The anatomy of a DQG certificate for ClCF with C–Cl at 3 Å, (14e, 10o)

The model geometry is Cs, with these bond lengths in Å: C–F 1.29; C–Cl 1.74. Angle: Cl–C–F 107°. From there C–Cl is set to 3 Å, the pieces moving rigidly. H is the Coulomb Hamiltonian of 14 electrons in the 10 natural orbitals of a ¹A′ CASSCF/cc-pVDZ solution, with 9 inner orbitals (8 a′, 1 a″) kept full. This finite model is defined by its integrals in double precision, and its lower bounds say nothing about the continuum.

Orbitals (Cs labels; main atomic weights):
1 (a″): Cl 3pπ
2 (a′): F 2s
3 (a′): on C; C 2s 75%, F 2p 14%
4 (a′): in-plane π(C–F); F 2p 82%, C 2s 9%
5 (a′): σ(C–F); F 2p 69%, C 2p 27%
6 (a″): F 2pπ
7 (a′): σ(C–Cl); Cl 3p 60%, C 2p 36%
8 (a′): σ*(C–Cl); C 2p 55%, Cl 3p 39%
9 (a″): C 2pπ
10 (a′): σ*(C–F); C 2p 50%, F 2p 18%, non-valence 13%

The determinant Φ with occupations |2222222000⟩ lies at −596.5607 hartree. E is H's lowest singlet eigenvalue, in millihartree (mEh) from there, and −E will be called the correlation energy. Which spin and symmetry blocks of the D, Q and G conditions carry the lower bound, and which squares hold its slack?

Energy bounds are rounded outwards (lower ones down, upper ones up). The gaps and percentages that follow come from the printed numbers, except the channels' shares in Φ and Ψ, which are rounded to add up to 100%.

⟨H⟩ is linear in the one- and two-electron density matrices (the moments), so its minimum under conditions that every state obeys is a lower bound, here certified in interval arithmetic. The minimizing moments are called the optimum. With annihilators a, occupations n = a†a and their total N, ⟨B†B⟩ ≥ 0 for any linear combination B of monomials aa (D), a†a† (Q) or a†a (G). The moments are spin-invariant, and obey the sum rules ⟨X(N − 14)⟩ = ⟨XS_z⟩ = 0 for X = 1 or a†a. So the 14 electrons form 28 singlet and 63 triplet pairs, and the 6 holes 6 and 9. The singlet operators are P(p,q) = (a_p↑a_q↓ + a_q↑a_p↓)/√2, P(p,p) = a_p↑a_p↓ and C(p,q) = (a†_p↑a_q↑ + a†_p↓a_q↓)/√2, and the triplets are represented by R(p,q) = a_p↑a_q↑ and M(p,q) = a†_p↑a_q↓. Each condition thus splits into a singlet and a triplet channel, which are matrices with a row for each operator.

Full CI (2,528 ¹A′ functions) gives a state Ψ with the leading weights |2222222000⟩ 0.775, |2222220200⟩ 0.189, |2222112011⟩ 0.0084, |2222202020⟩ 0.0052, |2222022002⟩ 0.0046, |2221212110⟩ 0.0028 and occupations 2.000, 1.999, 1.993, 1.991, 1.973, 1.971, 1.610, 0.401, 0.033, 0.029. Ψ proves E ≤ −173.23 and is numerically exact, so a lower bound's gap to that is its own slack. DQG gives E ≥ −183.16 in 2.9 s, a gap of 9.93 mEh, or 5.7% of the correlation energy.

The multipliers found write H − L = Σ w B†B, with L the bound and w ≥ 0 in mEh, up to the sum rules and the spin average. So in Φ the squares add up to −L = 183.16 mEh. These are the largest, with the leading terms of each normalized B (all such details are uncertified).
block | terms of B that annihilate Φ | its other terms | w | ⟨B†B⟩ in Φ | product
G singlet A′ | 0.66 C(5,10) − 0.46 C(6,9) + 0.19 C(4,8) + … | −0.17 C(3,3) − 0.17 C(7,7) + 0.16 C(6,6) − 0.16 C(1,1) + 0.13 C(4,4) + … | 1943 | 0.033 | 64.1
Q singlet A′ | 0.63 P†(7,7) − 0.59 P†(7,8) − 0.33 P†(1,1) + … | 0.32 P†(8,8) + … | 423 | 0.099 | 41.9
G singlet A′ | 0.41 C(5,10) − 0.33 C(10,10) − 0.31 C(2,5) + … | 0.32 C(1,1) − 0.29 C(5,5) + 0.19 C(7,7) − 0.14 C(8,7) − 0.12 C(2,2) + … | 650 | 0.022 | 14.3
G singlet A′ | 0.51 C(7,8) − 0.40 C(3,10) − 0.33 C(4,8) + … | 0.24 C(8,7) − 0.22 C(5,5) + 0.18 C(3,3) + 0.14 C(4,4) − 0.13 C(1,1) + … | 181 | 0.060 | 10.9
That is 72% of the sum.

In Ψ they add up to the gap, and the bound would be exact if every B annihilated Ψ. These are the largest there.
block | terms of B that annihilate Φ | its other terms | w | ⟨B†B⟩ in Ψ | product
G singlet A′ | 0.66 C(5,10) − 0.46 C(6,9) + 0.19 C(4,8) + … | −0.17 C(3,3) − 0.17 C(7,7) + 0.16 C(6,6) − 0.16 C(1,1) + 0.13 C(4,4) + … | 1943 | 0.00067 | 1.30
Q singlet A′ | 0.84 P†(3,3) + 0.42 P†(3,4) − 0.15 P†(2,10) + … | 0.08 P†(8,8) + 0.06 P†(9,9) + 0.03 P†(10,10) + … | 728 | 0.00085 | 0.619
G singlet A′ | 0.41 C(5,10) − 0.33 C(10,10) − 0.31 C(2,5) + … | 0.32 C(1,1) − 0.29 C(5,5) + 0.19 C(7,7) − 0.14 C(8,7) − 0.12 C(2,2) + … | 650 | 0.00075 | 0.488
G singlet A′ | 0.51 C(7,8) − 0.40 C(3,10) − 0.33 C(4,8) + … | 0.24 C(8,7) − 0.22 C(5,5) + 0.18 C(3,3) + 0.14 C(4,4) − 0.13 C(1,1) + … | 181 | 0.0026 | 0.471
That is 29% of the sum.

Each channel's share of those two sums, over all its squares before rounding, and the bound without it:
channel | rows | in Φ | in Ψ | E ≥ without it | factor on the gap
D singlet | 55 | 2% | 5% | −186.02 | ×1.29
D triplet | 45 | < 1% | < 1% | −183.16 | ×1.00
Q singlet | 55 | 38% | 20% | −226.5 | ×5.36
Q triplet | 45 | 1% | 12% | −191.75 | ×1.87
G singlet | 100 | 54% | 48% | −631 | ×46.1
G triplet | 100 | 5% | 15% | −188.94 | ×1.58

Without the G singlet, the optimum violates G, for example on orbitals 5 [σ(C–F)], 6 [F 2pπ], 9 [C 2pπ] and 10 [σ*(C–F)]. Take B₁ = a†₉↑a₆↑, B₂ = a†₅↑a₁₀↑ and B₃ = a†₅↓a₁₀↓.
rounded mean of | Ψ | optimum
B₁†B₁ = n₆↑(1−n₉↑) = n₆↑ − n₆↑n₉↑ | 0.983 | 0.869
B₂†B₂ = (1−n₅↑)n₁₀↑ = n₁₀↑ − n₅↑n₁₀↑ | 0.013 | 0.106
B₃†B₃ = (1−n₅↓)n₁₀↓ = n₁₀↓ − n₅↓n₁₀↓ | 0.013 | 0.106
B₁†B₂ = a†₆↑a₉↑a†₅↑a₁₀↑ = −a†₅↑a†₆↑a₁₀↑a₉↑ | 0.045 | 0.300
B₁†B₃ = a†₆↑a₉↑a†₅↓a₁₀↓ = −a†₅↓a†₆↑a₁₀↓a₉↑ | 0.056 | 0.300
B₂†B₃ = a†₁₀↑a₅↑a†₅↓a₁₀↓ = −a†₅↓a†₁₀↑a₁₀↓a₅↑ | 0.007 | 0.001
For B = B₁ − 2B₂ − 2B₃, the last column gives ⟨B†B⟩ = 0.869 + 4×0.106 + 4×0.106 − 4×0.300 − 4×0.300 + 8×0.001 = −0.675, against 0.739 in Ψ.

Without the Q singlet, the optimum violates Q, for example on orbitals 3 [on C], 7 [σ(C–Cl)] and 8 [σ*(C–Cl)]. Take B₁ = a†₈↑a†₈↓, B₂ = a†₇↑a†₇↓ and B₃ = a†₃↑a†₃↓.
rounded mean of | Ψ | optimum
B₁†B₁ = (1−n₈↑)(1−n₈↓) = 1 − n₈↑ − n₈↓ + n₈↑n₈↓ | 0.796 | 0.619
B₂†B₂ = (1−n₇↑)(1−n₇↓) = 1 − n₇↑ − n₇↓ + n₇↑n₇↓ | 0.194 | 0.153
B₃†B₃ = (1−n₃↑)(1−n₃↓) = 1 − n₃↑ − n₃↓ + n₃↑n₃↓ | 0.002 | 0.005
B₁†B₂ = a₈↓a₈↑a†₇↑a†₇↓ = a†₇↑a†₇↓a₈↓a₈↑ | −0.392 | −0.317
B₁†B₃ = a₈↓a₈↑a†₃↑a†₃↓ = a†₃↑a†₃↓a₈↓a₈↑ | −0.027 | −0.113
B₂†B₃ = a₇↓a₇↑a†₃↑a†₃↓ = a†₃↑a†₃↓a₇↓a₇↑ | 0.013 | −0.049
For B = B₁ + B₂ + B₃, the last column gives ⟨B†B⟩ = 0.619 + 0.153 + 0.005 − 2×0.317 − 2×0.113 − 2×0.049 = −0.181, against 0.180 in Ψ.

Without the Q triplet, the optimum violates Q, for example on orbitals 1 [Cl 3pπ] and 7 [σ(C–Cl)]. For B = a†₁↑a†₇↑, B†B = (1−n₁↑)(1−n₇↑) = 1 − n₁↑ − n₇↑ + n₁↑n₇↑ has the rounded mean 0.000 in Ψ, but −0.015 in that optimum.

Without the G triplet, the optimum violates G, for example on orbital 3 [on C]. For B = a†₃↑a₃↓, B†B = (1−n₃↑)n₃↓ = n₃↓ − n₃↑n₃↓ has the mean 0.001 in Ψ, but −0.003 in that optimum.

Without the D singlet, the optimum violates D, for example on orbitals 7 [σ(C–Cl)], 8 [σ*(C–Cl)] and 9 [C 2pπ]. Take B₁ = a₇↓a₇↑, B₂ = a₈↓a₈↑ and B₃ = a₉↓a₉↑.
rounded mean of | Ψ | optimum
B₁†B₁ = n₇↑n₇↓ | 0.804 | 0.796
B₂†B₂ = n₈↑n₈↓ | 0.197 | 0.207
B₃†B₃ = n₉↑n₉↓ | 0.009 | 0.010
B₁†B₂ = a†₇↑a†₇↓a₈↓a₈↑ | −0.392 | −0.392
B₁†B₃ = a†₇↑a†₇↓a₉↓a₉↑ | −0.001 | −0.016
B₂†B₃ = a†₈↑a†₈↓a₉↓a₉↑ | 0.002 | −0.018
For B = B₁ + 2B₂ + 2B₃, the last column gives ⟨B†B⟩ = 0.796 + 4×0.207 + 4×0.010 − 4×0.392 − 4×0.016 − 8×0.018 = −0.112, against 0.072 in Ψ.

Dropping a single symmetry block of G gives these lower bounds, and factors on the gap.
symmetry | rows | singlet | triplet
A′ | 58 | −631 (×46.1) | −188.55 (×1.54)
A″ | 42 | −186.84 (×1.37) | −183.22 (×1.01)